An SU(N) antiferromagnet on a graph of seven sites and ten bonds

Each site has one of N colours A, B, …, and Pᵢⱼ swaps two sites. Enclose the lowest eigenvalue E₀ of
  (a) H = 2P₁₂ + P₁₃ + 2P₂₃ + P₂₄ + P₂₅ + P₃₆ + 2P₃₇ + P₄₇ + P₅₇ + 2P₆₇, with N = 3
  (b) H = P₁₂ + 2P₁₃ + 2P₂₃ + P₂₄ + P₂₅ + P₃₆ + 2P₃₇ + 2P₄₇ + 2P₅₇ + 2P₆₇, with N = 3
  (c) H = P₁₂ + 4P₁₃ + 2P₂₃ + 2P₂₄ + 4P₂₅ + 2P₃₆ + P₃₇ + 4P₄₇ + 2P₅₇ + 2P₆₇, with N = 4
  (d) H = P₁₂ + 3P₁₃ + 4P₂₃ + P₂₄ + P₂₅ + 3P₃₆ + 4P₃₇ + P₄₇ + P₅₇ + P₆₇, with N = 3

Bounds are rounded outwards (lower ones down, upper ones up). Percentages come from the rounded numbers as printed.

(a) Each swap is ±1, so E₀ ≥ −14. A group of sites is classified by Young diagrams of at most N rows, written by their row lengths. The sum of the swaps of a new site with the group equals the content of the new box, its column minus its row (Jucys and Murphy). Too few colours forbid the lowest contents. Split H into the left sides of
  P₁₂ + P₂₃ + P₂₄ + P₂₅ ≥ −2: site 2's box has content at least 1 − N = −2
  P₁₃ + P₂₃ + P₃₆ + P₃₇ ≥ −2: site 3's box has content at least −2
  P₃₇ + P₄₇ + P₅₇ + P₆₇ ≥ −2: site 7's box has content at least −2
  P₁₂ + P₆₇ ≥ −2
The shared terms add up: 1 + 1 = 2 for P₁₂, P₆₇, P₂₃, P₃₇. So E₀ ≥ −8.

For an upper bound, take the antisymmetric states of colours ABC on sites 1, 2 and 3; C on site 4; ABC on sites 5, 6 and 7. A swap is −1 within a group, and between groups its mean is the chance that the two colours agree. So ⟨H⟩ = 2·(−1) − 1 + 2·(−1) + 1/3 + 1/3 + 1/3 + 2·(1/3) + 1/3 − 1 + 2·(−1) = −6.

Hence −8 ≤ E₀ ≤ −6, a gap of 19% of the trial energy's depth below the spectrum's mean (at 14/3). Numerically (uncertified) E₀ ≈ −7.8594, so the upper bound has 93% of the slack.

(b) Each swap is ±1, so E₀ ≥ −16. Split H into the left sides of
  P₁₂ + P₂₃ + P₂₄ + P₂₅ ≥ −2: site 2's box has content at least −2
  P₁₃ + P₂₃ + P₃₆ + P₃₇ ≥ −2: site 3's box has content at least −2
  P₄₇ + P₅₇ + P₆₇ ≥ −2: site 7's box has content at least −2
  P₃₇ + P₄₇ + P₅₇ + P₆₇ ≥ −2: site 7's box has content at least −2
  P₁₃ ≥ −1
Here 1 + 1 = 2 for P₁₃, P₂₃, P₃₇, P₄₇, P₅₇, P₆₇. So E₀ ≥ −9.

For an upper bound, take the antisymmetric states of colours ABC on sites 1, 2 and 3; ABC on sites 4, 6 and 7; A on site 5. So ⟨H⟩ = −1 + 2·(−1) + 2·(−1) + 1/3 + 1/3 + 1/3 + 2·(1/3) + 2·(−1) + 2·(1/3) + 2·(−1) = −20/3 ≤ −6.6666.

Hence −9 ≤ E₀ ≤ −6.6666, a gap of 19% of the trial energy's depth below the spectrum's mean (at 16/3). Numerically E₀ ≈ −8.3518, so the upper bound has 72% of the slack.

(c) Each swap is ±1, so E₀ ≥ −24. The swaps of two new sites with a group add up to their two contents minus their own swap, which must be 1 if their boxes share a row and −1 if they share a column. Split H into the left sides of
  P₂₃ + P₂₄ + P₂₅ + P₃₇ + P₄₇ + P₅₇ ≥ −4: adding 2 and 7 to {3, 4, 5} gives at least 1 − 3 − 1 from (1, 1, 1), −2 − 3 + 1 from (2, 1), −1 + 0 − 1 from (3)
  P₁₂ + P₂₃ + P₂₄ + P₂₅ ≥ −3: site 2's box has content at least −3
  4P₁₃ + 2P₂₅ + 2P₃₆ + 3P₄₇ + P₅₇ + 2P₆₇ ≥ −14
Here 2 + 1 + 1 = 4 for P₂₅; 3 + 1 = 4 for P₄₇; 1 + 1 = 2 for P₅₇, P₂₃, P₂₄. So E₀ ≥ −21.

For an upper bound, take the antisymmetric states of colours ABC on sites 1, 3 and 6; ABCD on sites 2, 4, 5 and 7. So ⟨H⟩ = 1/4 + 4·(−1) + 2·(1/4) + 2·(−1) + 4·(−1) + 2·(−1) + 1/4 + 4·(−1) + 2·(−1) + 2·(1/4) = −33/2 = −16.5.

Hence −21 ≤ E₀ ≤ −16.5, a gap of 20% of the trial energy's depth below the spectrum's mean (at 6).

(d) Each swap is ±1, so E₀ ≥ −20. Split H into the left sides of
  P₁₂ + P₂₃ + P₂₄ + P₂₅ ≥ −2: site 2's box has content at least −2
  3(P₁₃ + P₂₃ + P₃₆ + P₃₇) ≥ −6: site 3's box has content at least −2
  P₃₇ + P₄₇ + P₅₇ + P₆₇ ≥ −2: site 7's box has content at least −2
Here 1 + 3 = 4 for P₂₃; 3 + 1 = 4 for P₃₇. So E₀ ≥ −10.

For an upper bound, take the antisymmetric states of colours ABC on sites 1, 2 and 5; ABC on sites 3, 6 and 7; A on site 4. So ⟨H⟩ = −1 + 3·(1/3) + 4·(1/3) + 1/3 − 1 + 3·(−1) + 4·(−1) + 1/3 + 1/3 − 1 = −20/3 ≤ −6.6666.

Hence −10 ≤ E₀ ≤ −6.6666, a gap of 25% of the trial energy's depth below the spectrum's mean (at 20/3). Numerically E₀ ≈ −9.8239, so the upper bound has 95% of the slack.